A Delsarte–Yudin test of the harmonic frame {0, 1, 4, 15, 20} modulo 28 as a ground state of exp(−2r)/r on ℂP⁴

N = 28 pure states of a system with 5 levels act as classical particles. Unit vectors x and y have the distance r = √(1 − |⟨x,y⟩|²). The energy E sums exp(−2r)/r over all 378 pairs, and E₀ is its minimum. The candidate is the states with amplitudes ω^(ja)/√5, where ω = exp(2πi/28), a runs over 0, 1, 4, 15, 20, and j = 0, …, 27.

Bounds are rounded outwards (lower ones down, upper ones up). Unlike other decimals, differences from a bound (also as percentages) use its printed value.

Among the a, the differences 1, 2, …, 14 modulo 28 occur 1, 0, 1, 1, 1, 0, 0, 1, 1, 0, 1, 1, 1, 2 times. So |Σ ω^(ja)|² = 2, 8, 2, 4, 2, 8, 9, 4, 2, 8, 2, 4, 2, 1 for j = 1, …, 14, and dividing by 25 gives the squared overlaps.

Write exp(−2r)/r as f(t), with t = |⟨x,y⟩|². The zonal polynomials of ℂP⁴ are P₁ = (5t − 1)/4, P₂ = (21t² − 12t + 1)/10, P₃ = (84t³ − 84t² + 21t − 1)/20, … Decimals are calculated from unrounded values, and then rounded.
t | partners n | f | P₁ | P₂ | P₃
1/25 | 1 | 0.1438217 | −1/5 | 173/3125 | −1129/78125
2/25 | 12 | 0.1531034 | −3/20 | 109/6250 | 2897/312500
4/25 | 6 | 0.174496 | −1/20 | −239/6250 | 8651/312500
8/25 | 6 | 0.2330713 | 3/20 | −431/6250 | −2017/312500
9/25 | 2 | 0.2523706 | 1/5 | −187/3125 | −1591/78125
So E/N = ½ Σ n f = 2.465604. The candidate's structure factors S_k = 1 + Σ n P_k are S₁ = 0, S₂ = 1568/3125, S₃ = 92456/78125, so it's a 1-design. Any configuration's S_k are sums of squares, and for h = Σ c_k P_k,
2E/N = 28c₀ − h(1) + Σ n (f − h) + Σ_(k≥1) c_k S_k.
A bound needs h ≤ f and c₁, c₂, … ≥ 0.

In an ideal 2-design, the 27 partners would have Σt = 23/5, Σt² = 13/15. Radau quadrature puts them at 0 and the root of 69t − 13, with weights 2.58, 24.42. The divided differences of f at 0, 13/69, 13/69 are
order 0: 0.1353353, 0.1831604, 0.1831604
order 1: 0.253841, 0.3161515
order 2: 0.330725
Newton's products expand as
t = 1/5 + (4/5) P₁
t(t − 13/69) = 2/69 + (148/483) P₁ + (10/21) P₂
So h = 0.1956897 + 0.3044129 P₁ + 0.1574881 P₂. The slack f − h = t(t − 13/69)² f⁽³⁾(ξ)/6 is nonnegative, like every derivative of f. Hence E₀/N ≥ (28c₀ − h(1))/2 ≈ (28 × 0.1956897 − 0.6575907)/2, and
2.4108 ≤ E₀/N ≤ 2.4657.

These bounds differ by 0.0549, which is 19% of the 0.289 saved over random positions. Of the slack, 0.3% comes from t = 1/25, 3.6% from t = 2/25, 0.3% from t = 4/25, 14.1% from t = 8/25, 9.5% from t = 9/25 and 72.2% from S₂. The candidate is not a ground state: numerical descent reaches a verified E/N ≤ 2.4126, which is below the candidate's E/N by 0.0530, or 97% of the gap. So 2.4108 ≤ E₀/N ≤ 2.4126.

Lower degrees give 2.397 (degree 1, contacts at 0.17).